Bounds on ground-state correlations in the extended Hubbard model of polydendralene

An infinite chain of C2H2 units is modelled by one π orbital on each of the sites A, B (carbon). Each cell's bonds, with the far end's cell offset in brackets, are of two types:
  α: A–B, with t = 2.6
  β: A–A(1), with t = 2.2
Coordination numbers are 3 for A, and 1 for B.

  H = Σ_bonds [−t T_ij + V q_i q_j] + Σ_sites (U/2) q_i²,

with T_ij = Σ_σ (c†_iσ c_jσ + h.c.) and q_i = n_i − 1. Here V = 1.5 and U = 6. Energies are in eV. There is n = 1 electron per site, and e is the ground-state energy per site. What can be proved about ⟨q(B0)²⟩ and ⟨q(A0) q(B0)⟩ and about other local means, in any ground state averaged over the translations and point symmetries of H? Sites are named by position, so B1 is site B of cell 1.

Bounds and proved ranges are rounded outwards (lower ends down, upper ends up). Percentages and ratios come from the printed numbers.

Averaging also over spin rotations and the particle–hole symmetry changes none of the means bounded here. The state's expectation values (moments) have the given density, and obey four more kinds of constraint. Minimizing and maximizing a mean over all symmetric moments that do so is a semidefinite program, whose dual certifies the range.

Positivity: ⟨O†O⟩ ≥ 0 for every O on one bond, and for all linear combinations of the following. Operators are taken from windows: those of radius 0 to 5, counted in bonds, around the site B0 hold 1, 2, 4, 8, 12 and 16 sites. The largest supplies c_i; b_i. That of radius 3 supplies S_i; {n_i, n_i²}; c_i c_i; c†_i c_j; c_i c_j; ñ_i c_j; S_i c_j; c†_i c_j c_j; S_i S_j; S_i c_l. Here a pair i, j is a bond; l is two bonds from i; ñ_i = n_i − 1; b_iσ = (2n_i,−σ − 1)c_iσ; S is the spin. Adjoints and all spin components are included. Positivity is also imposed for all O on the sites A0 B0 A1 B1. These involve 732 moments and give e ≥ −2.0670.

Energy: a ground state lies below every trial state. Uncorrelated sites, filled at random so as to minimize just the on-site terms, have energy 0. A Hartree–Fock state in a doubled cell (local spins up to 0.19, hardly any net spin) gives e ≤ −1.8548. Matrix-product states of bond dimension 16 and 40 give e ≤ −2.0526 and −2.0549. So the moments' energy is held below −2.0549.

Stationarity: ⟨[H, O]⟩ = 0 for every number-conserving O. A search among O of low degree gave nine independent equations with no new moments, raising the bound to −2.0669.

Stability: the state is a ground state of H − μN for some chemical potential μ, so ⟨O†[H − μN, O]⟩ ≥ 0. This is imposed for linear combinations of one-site operators from the window of radius 3. Particle–hole symmetry allows μ = 0, so they may add or remove particles. For Hermitian O it is the sum rule ⟨[O, [H, O]]⟩ ≥ 0:
  O = q(B0) gives 2.6⟨T(A0,B0)⟩ ≥ 0.

The table has the proved ranges as constraints are added, and then as some are weakened again.
constraints | ⟨q(B0)²⟩ | ⟨q(A0) q(B0)⟩ | seconds
single bonds and energy | 0.0021 to 0.9109 | −0.8588 to 0.2906 | 0.2
positivity and energy | 0.2459 to 0.3450 | −0.2920 to −0.2033 | 10
+ stationarity | 0.2763 to 0.3168 | −0.2654 to −0.2311 | 10
+ stability | 0.2763 to 0.3168 | −0.2654 to −0.2311 | 11
all four, with the mean-field ceiling −1.8548 | 0.1931 to 0.3591 | −0.3094 to −0.1493 | 9
no energy ceiling | 0.0397 to 0.3591 | −0.3094 to −0.0005 | 9
no energy ceiling and no stability | 0.0000 to 1.0000 | −0.9576 to 1.0000 | 8
For ⟨q(B0)²⟩, stationarity narrows the range by 59%. With no ceiling it is 7.9 times as wide, and there stability cuts 68% of the range. For ⟨q(A0) q(B0)⟩, stationarity narrows the range by 61%. With no ceiling it is 9.0 times as wide, and there stability cuts 84% of the range.

With all constraints, and P_ij = c†_i↑ c†_i↓ c_j↓ c_j↑ + h.c., the proved ranges are these, beside uncertified values.
mean | bonds apart | proved range | best trial state | mean field
⟨q(B0)²⟩ | 0 | 0.2763 to 0.3168 | 0.3049 | 0.4259
⟨q(A0)²⟩ | 0 | 0.352 to 0.376 | 0.362 | 0.471
⟨T(A0,A1)⟩ | 1 | 0.575 to 0.688 | 0.610 | 0.678
⟨T(A0,B0)⟩ | 1 | 1.557 to 1.679 | 1.652 | 1.657
⟨S(A0)·S(A1)⟩ | 1 | −0.098 to −0.034 | −0.059 | −0.057
⟨S(A0)·S(B0)⟩ | 1 | −0.433 to −0.389 | −0.419 | −0.281
⟨S(A0)·S(B1)⟩ | 2 | 0.003 to 0.067 | 0.033 | 0.024
⟨S(A0)·S(A2)⟩ | 2 | −0.051 to 0.053 | 0.004 | 0.014
⟨q(A0) q(B0)⟩ | 1 | −0.2654 to −0.2311 | −0.2535 | −0.3433
⟨q(A0) q(A1)⟩ | 1 | −0.102 to −0.045 | −0.062 | −0.057
⟨q(A0) q(B1)⟩ | 2 | −0.021 to 0.041 | 0.008 | −0.004
⟨q(A0) q(A2)⟩ | 2 | −0.049 to 0.071 | 0.004 | −0.0002
⟨q(A0) q(A3)⟩ | 3 | −0.072 to 0.068 | −0.001 | −0.0002
⟨P(A0,A1)⟩ | 1 | 0.023 to 0.071 | 0.044 | 0.057
⟨P(A0,B0)⟩ | 1 | 0.228 to 0.256 | 0.248 | 0.343
⟨P(A0,B1)⟩ | 2 | −0.034 to 0.016 | −0.009 | −0.004

The sign of the spin correlation is antiferromagnetic for ⟨S(A0)·S(A1)⟩ and ⟨S(A0)·S(B0)⟩, and ferromagnetic for ⟨S(A0)·S(B1)⟩, and left open for ⟨S(A0)·S(A2)⟩. The ranges prove, for instance, ⟨q(A0)²⟩ > ⟨q(B0)²⟩, ⟨T(A0,B0)⟩ > ⟨T(A0,A1)⟩, ⟨S(A0)·S(A1)⟩ > ⟨S(A0)·S(B0)⟩ and ⟨q(A0) q(A1)⟩ > ⟨q(A0) q(B0)⟩. They exclude the mean-field value of ⟨q(B0)²⟩, ⟨q(A0)²⟩, ⟨S(A0)·S(B0)⟩, ⟨q(A0) q(B0)⟩ and ⟨P(A0,B0)⟩. The energy itself is known to 0.58% of the 2.0549 gained over the uncorrelated sites: −2.0669 ≤ e ≤ −2.0549 eV.